A particle in a floor plan of 14 rectangles

· · · · A ·
· B C D E F
G H I J K ·
L · · M · ·
· · · N · ·

The columns are 3, 1, 4, 2, 1 and 2 wide, and the rows, from the top, 2, 2, 1, 1 and 1 high. Bound the lowest eigenvalue λ of the continuum −∇² in the lettered region, with ψ = 0 on its walls. Is the five-point finite-difference eigenvalue a bound here?

Bounds are rounded outwards (lower ones down, upper ones up). Gaps and percentages come from the printed bounds.

Enlarging the region lowers λ, so the enclosing 13×7 box gives λ ≥ π²(1/169 + 1/49) ≥ 0.2598. Rounding it into a disc of the same area 40 also lowers it (Faber–Krahn), so λ ≥ 2.4048²π/40 ≥ 0.4542. Along a wall-to-wall chord of length ℓ, the kinetic energy is at least π²/ℓ² per unit probability. Summed over the axis-parallel chords through a point, 1/ℓ² is 1/121 + 1/25 = 146/3025 in J and K; 1/100 + 1/25 = 1/20 in D and E; 1/121 + 1/9 = 130/1089 in H and I; 1/100 + 1/9 = 109/900 in B and C; 1/121 + 1/4 = 125/484 in G; 1/100 + 1/4 = 13/50 in F; and no less in A, L, M and N. So λ ≥ 146π²/3025 ≥ 0.4763.

The inscribed 8×3 rectangle BCDEHIJK gives λ ≤ 73π²/576 ≤ 1.251. A better trial state mixes the normalized ground states of three rectangles, each extended by zero: u₁ on BCDEHIJK (8×3, level 1.251), u₂ on BCDEF (10×2, level 2.567) and u₃ on DJMN (2×5, level 2.863). Where they overlap, (∫uᵢuⱼ, ∫∇uᵢ·∇uⱼ) is (0.753, 0.901) for u₁u₂; (0.325, 0.179) for u₁u₃; (0.244, 0.121) for u₂u₃. These are rounded to the safe side, and ψ = 20u₁ + u₂ + 3u₃ has ∫ψ² ≥ 480.584 and ∫|∇ψ|² ≤ 586.98, so λ ≤ 1.222.

Hersch's method gives each shared edge its own number p, and adds p∫ψ² over that edge to the energy on one side and −p∫ψ² on the other, which changes nothing in total. Each rectangle then separates into intervals with these Robin coefficients at their ends (∞ at walls), and λ is at least the lowest rectangle's level. The table gives each interval's two coefficients and its ground state, with rounded constants and coordinates measured within the rectangle, and adds up the exact levels, each rounded down.

rectangle | x ends: ground state | y ends: ground state | level ≥
A | (∞, ∞): sin(πx) | (−2.96, ∞): sinh(2.96(2−y)) | 9.869 − 8.762 = 1.107
B | (∞, −1): x | (0.6, ∞): sin(1.05(2−y)) | 1.093
C | (1, −0.15): sin(0.170x + 0.17) | (0.52, ∞): sin(1.02(2−y)) | 0.028 + 1.042 = 1.070
D | (0.15, 0.41): cos(0.494x − 0.29) | (0.23, ∞): sin(0.909(2−y)) | 0.243 + 0.826 = 1.069
E | (−0.41, 1.2): sin(0.485(1−x) + 0.38) | (0.59, 2.96): sin(0.920(2−y) + 0.30) | 0.235 + 0.846 = 1.081
F | (−1.2, ∞): sinh(1.18(2−x)) | (∞, ∞): sin(πy/2) | −1.390 + 2.467 = 1.077
G | (∞, −1.74): sinh(1.74x) | (1, ∞): sin(2.03(1−y)) | −3.028 + 4.115 = 1.087
H | (1.74, −0.65): sinh(0.173x + 0.10) | (∞, −0.6): sin(1.05y) | −0.031 + 1.108 = 1.077
I | (0.65, −0.47): sinh(0.466x + 0.90) | (∞, −0.52): sin(1.14y) | −0.218 + 1.309 = 1.091
J | (0.47, 1.02): cos(0.749x − 0.56) | (1.2, −0.23): sin(0.721y + 0.54) | 0.560 + 0.519 = 1.079
K | (−1.02, ∞): sinh(0.245(1−x)) | (∞, −0.59): sin(1.06y) | −0.061 + 1.133 = 1.072
L | (∞, ∞): sin(πx/3) | (∞, −1): y | 1.096
M | (∞, ∞): sin(πx/2) | (1.42, −1.2): sinh(1.18y + 1.2) | 2.467 − 1.391 = 1.076
N | (∞, ∞): sin(πx/2) | (∞, −1.42): sinh(1.17y) | 2.467 − 1.371 = 1.096

Hence λ ≥ 1.069, set by D. Subdividing tightens this. Each row below uses the optimal p on its grid for the lower bound, and Rayleigh–Ritz with piecewise biquadratic functions for the upper one. Graded parts grow as 1:3:5:… from both ends.

parts per side | numbers p | functions | lower | upper | gap/upper | time
1 | 16 | 33 | 1.075 | 1.151 | 6.6% | 5 ms
2 equal | 88 | 177 | 1.091 | 1.139 | 4.2% | 20 ms
4 equal | 400 | 801 | 1.112 | 1.135 | 2.0% | 50 ms
8 equal | 1696 | 3393 | 1.1226 | 1.1325 | 0.87% | 0.2 s
8 graded | 1696 | 3393 | 1.1270 | 1.1316 | 0.41% | 0.1 s
16 graded | 6976 | 13953 | 1.1300 | 1.1314 | 0.12% | 0.7 s

The certificate's 1.069 closes 90% of the gap between the chords' 0.4763 and the upper bound 1.1314.

On a box, the five-point Laplacian always underestimates λ. On this region it gives, in floating point:

spacing | inner points | eigenvalue | verdict
1/2 | 119 | 1.1421 | too high
1/3 | 298 | 1.1417 | too high
1/4 | 557 | 1.1399 | too high
1/6 | 1315 | 1.1372 | too high
1/8 | 2393 | 1.1357 | too high
1/12 | 5509 | 1.1340 | too high
1/16 | 9905 | 1.1332 | too high

So it is not a lower bound here.